Ground state of a quantum graph with one independent loop and four Dirichlet ends

The wires are CE, FO of length 2; AB, BC, DE, BO of length 3; CD, DF, FG, GH, EO, GO of length 6. On each, the Hamiltonian is −d²/dx². At an end marked O, ψ = 0. At the vertices A to H, ψ is continuous and its outgoing slopes add up to zero. Bound the lowest level λ₁.

Bounds are rounded outwards (lower ones down, upper ones up), and the tabulated energies are rounded up. Gaps come from the printed bounds.

The total length is 52, and cutting AB or GH would isolate a part from O, so rearrangement onto an interval with one free end gives λ₁ ≥ π²/10816 ≥ 0.000912.

The torsion function w solves −w″ = 1. Its vertex values, named after the vertices, obey Σ(own − neighbour's)/ℓ = Σℓ/2, summed over a vertex's wires, of lengths ℓ:

2A − 2B = 9
−2A + 6B − 2C = 27
−2B + 6C − D − 3E = 33
−C + 4D − 2E − F = 45
−3C − 2D + 6E = 33
−D + 5F − G = 42
−F + 3G − H = 54
−G + H = 18

So (A, B, C, D, E, F, G, H) = (2442, 2163, 3210, 3525, 3121, 1858, 3161, 4277)/62.

wire | ℓ | w, with x from the first end | maximum | ∫w | ∫w²
AB | 3 | 1221/31 − x²/2 | 1221/31 at A | 113.7 | 4311.7
BC | 3 | 2163/62 + 221x/31 − x²/2 | 1605/31 at C | 132.2 | 5900.9
CD | 6 | 1605/31 + 477x/124 − x²/2 | 59.17 at x = 477/124 | 343.9 | 19733.4
CE | 2 | 1605/31 + 35x/124 − x²/2 | 51.81 at x = 35/124 | 102.8 | 5282.2
DE | 3 | 3525/62 − 125x/186 − x²/2 | 56.85 at D | 163.0 | 8871.7
DF | 6 | 3525/62 − 551x/372 − x²/2 | 56.85 at D | 278.5 | 13296.3
FG | 6 | 929/31 + 2419x/372 − x²/2 | 50.98 at G | 260.9 | 11572.5
GH | 6 | 3161/62 + 6x − x²/2 | 68.98 at H | 11715/31 | 23974.6
BO | 3 | 2163/62 − 314x/31 − x²/2 | 34.89 at B | 1692/31 | 1297.6
EO | 6 | 3121/62 − 2005x/372 − x²/2 | 50.34 at E | 169.0 | 6038.9
FO | 2 | 929/31 − 867x/62 − x²/2 | 929/31 at F | 30.6 | 619.0
GO | 6 | 3161/62 − 2045x/372 − x²/2 | 50.98 at G | 171.0 | 6181.2

For a positive function, the least value of −w″/w is a lower bound (Barta), so λ₁ ≥ 1/max w ≥ 0.01449. As a trial state, w gives λ₁ ≤ ∫w/∫w² ≈ 2198/107080, at most 0.02053.

Grounding one more vertex (ψ = 0 there) gives a lowest level of at most λ₂. The new torsion function peaks at 68.25 for A, 2023/30 for B, 457/7 for C, 188/3 for D, 64.92 for E, 54 for F, 54.91 for G and 57.08 for H. With F grounded it has A = 816/23, B = 1425/46, C = 1011/23, D = 993/23, E = 963/23, G = 36, H = 54 and peaks at H, so Barta gives λ₂ ≥ 0.0185.

With more digits, the energy of w is 2198.019/107080.0 ≈ 0.0205269, and its variance is 52/107080.0 − 0.0205269² ≈ 6.4265×10⁻⁵. Temple's inequality needs λ₂ above that energy, so 0.0185 is of no use with w. Each further step solves −v″ = w and replaces w by v. The table gives its energy and variance, and Temple's bound both with λ₂ ≥ 0.0185 and with λ₂ ≥ 0.0256, which an exact count of levels proves.

step | upper | variance | lower, with 0.0185 | with 0.0256 | smaller gap/upper | time so far
1 | 0.02053 | 6.427×10⁻⁵ | no bound | 0.00785 | 62% | <1 ms
2 | 0.02022 | 1.3×10⁻⁶ | no bound | 0.01997 | 1.2% | 2 ms
3 | 0.020159 | 4.63×10⁻⁷ | no bound | 0.020073 | 0.43% | 5 ms
4 | 0.020128 | 2.8×10⁻⁷ | no bound | 0.020076 | 0.26% | 7 ms

With the bound on λ₂ at 1.27 times the last energy, this converges slowly. On a wire of length ℓ, a solution of energy k² is fixed by its end values, which allows an exact count. The number of levels below k² is Σ⌊kℓ/π⌋ plus the number of negative Gaussian pivots of the vertex matrix with diagonal Σ cot kℓ and off-diagonals −1/sin kℓ.

Here every kℓ is below π, so only the pivots count.

k | pivots, A to H | count
0.1416 | 2.21, 3.97, 5.04, 3.62, 0.844, 2.88, 2.02, 0.0024 | 0
0.1417 | 2.21, 3.97, 5.04, 3.61, 0.840, 2.87, 2.02, −0.00013 | 1

The count alone gives 0.020050 ≤ λ₁ ≤ 0.020079. The iteration's best lower bound is sharper, so in all 0.020076 ≤ λ₁ ≤ 0.020079.